The vertical singlet–triplet gap of 1,3,2-diazaborole, by partitioning

1,3,2-Diazaborole, C₂H₅BN₂, is the planar ring NH–BH–NH–CH–CH, numbered 1 to 5 in that order. The ring atoms lie on a circle in the yz plane, with z pointing from its centre to B2 and numbers increasing from +z towards +y, and outside bonds are radial. Its bonds, and their symmetric copies, are N1–B2 = 1.43, N3–C4 = 1.39, C4–C5 = 1.37, N–H = 1.01, B–H = 1.19 and C–H = 1.09 Å. Ĥ is the Coulomb Hamiltonian of 6 π electrons (30 more are frozen) in 5 orbitals: π₁² π₂² π₃² of Hartree–Fock (RHF) in cc-pVDZ, and the 2 virtual π combinations closest to the STO-3G space. Its rounded integrals define a finite-basis problem, not the continuum one. Energies are in mEh, with totals counted from E(RHF) = −212.302 Eh. The Fock levels are π₁ −546 (27% each on N1 and N3), π₂ −410 (44% each on N1 and N3), π₃ −278 (32% each on C4 and C5), π₄ 328 (44% each on C4 and C5) and π₅ 345 (74% on B2). Percentages are uncertified weights of orbitals on atoms and, below, of vectors in excitations i → a of the RHF determinant (only the largest are listed). The active orbitals are then relaxed to minimize the mean energy of the two states below (CASSCF), and keep their names.

Bound G = E(triplet) − E(singlet) between the lowest states of each spin in these orbitals (labels in C₂v), from growing sets of perturbatively selected configurations. Bounds are rounded outwards. Widths are taken from the printed bounds; other table entries, intermediate steps and diagnostics use unrounded values.

As an exception, the bounds on G come from the printed bounds on the two energies. The Ritz bound U is rounded up.

Each set starts from the heaviest configuration in its spin's lowest state, as found by an untimed diagonalization. The kept configurations give a Ritz bound U, with residual r. Replacing Ĥ's block among the others by anything smaller gives a lower bound, as a small Schur complement. Two choices are a flat floor q, and a scaled diagonal U + κ(D − U), with D each configuration's mean energy. The best q and κ are found from that whole block, and proved by Cholesky factorizations. For small r, the scaled bound is usually about U − e₂/κ, where e₂ = Σr²/(D − U) is the second-order correction.

The singlet (28 ¹A₁ states) starts from RHF's occupations. Its largest second-order terms are 16.5 (π₃² → π₄²), 5.82 (π₂ π₃ → π₄ π₅) and 5.17 (π₂² → π₅²). With a residual norm of 181.03 and q = 342, the flat bound is 171.86 − √(170.14² + 181.03²) ≈ −76.6.
kept | ms | U | ‖r‖ | q | flat bound | e₂ | κ | scaled bound | state that limits κ
1 | 5 | 1.8 | 181 | 342 | −76.6 | 40.6 | 0.60 | −57.8 | 32% π₂ π₃ → π₄ π₅
2 | 4 | −14.2 | 152 | 347 | −69.7 | 22.5 | 0.61 | −49.2 | 36% π₂ π₃ → π₄ π₅
5 | 4 | −23.1 | 128 | 365 | −62.9 | 14.3 | 0.65 | −45.0 | 45% π₂ → π₄
6 | 4 | −27.6 | 105 | 365 | −55.4 | 9.50 | 0.66 | −42.3 | 51% π₂ → π₄
9 | 4 | −30.7 | 88.2 | 410 | −48.6 | 6.32 | 0.70 | −40.0 | 26% π₃² → π₅²
13 | 4 | −36.7 | 42.7 | 411 | −41.5 | 1.39 | 0.76 | −38.8 | 19% π₂² π₃ → π₄² π₅
With 9 kept, the scaled bound is 1.9 under the uncertified −38.142, and the flat one 10. Plain U − e₂ is no bound: with 2 kept it gives −36.7, above that −38.142.

The triplet (24 ³B₂ states) starts from π₃ → π₄. Its largest second-order terms are 15.7 (π₁ → π₄), 5.33 (π₂² π₃ → π₄ π₅²) and 2.97 (π₂² → π₄ π₅). With a residual norm of 139.09 and q = 369, the flat bound is 261.61 − √(107.39² + 139.09²) ≈ 85.8.
kept | ms | U | ‖r‖ | q | flat bound | e₂ | κ | scaled bound | state that limits κ
1 | 4 | 154.3 | 139 | 369 | 85.8 | 31.9 | 0.61 | 109.3 | 37% π₂ → π₅
2 | 4 | 139.3 | 120 | 387 | 90.5 | 14.5 | 0.65 | 117.7 | 62% π₂ → π₅
3 | 3 | 134.3 | 92.0 | 387 | 104.0 | 9.30 | 0.65 | 120.3 | 60% π₂ → π₅
5 | 4 | 131.6 | 78.6 | 389 | 108.7 | 6.20 | 0.66 | 122.2 | 62% π₂ → π₅
9 | 4 | 129.5 | 69.6 | 404 | 111.3 | 4.38 | 0.69 | 123.0 | 50% π₂ → π₅
11 | 4 | 127.6 | 54.6 | 569 | 120.4 | 2.68 | 0.74 | 123.8 | 28% π₃² → π₄ π₅
With 9 kept, the scaled bound is 1.9 under the uncertified 124.905, and the flat one 14. Plain U − e₂ is no bound: with 5 kept it gives 125.40, above that 124.905.

Factorizations show that no other symmetry of either spin in this space falls below its bound. Row by row, with the better lower bound, G lies in [107.5, 212.1], [131.9, 188.5], [143.4, 179.3], [149.8, 173.9], [153.7, 169.5] and [160.5, 166.4]. The last is [4.36, 4.53] eV, with a width of 3.6% of the uncertified |G| = 163.0 mEh. In this space the singlet is lower, as row 1 is the first to show.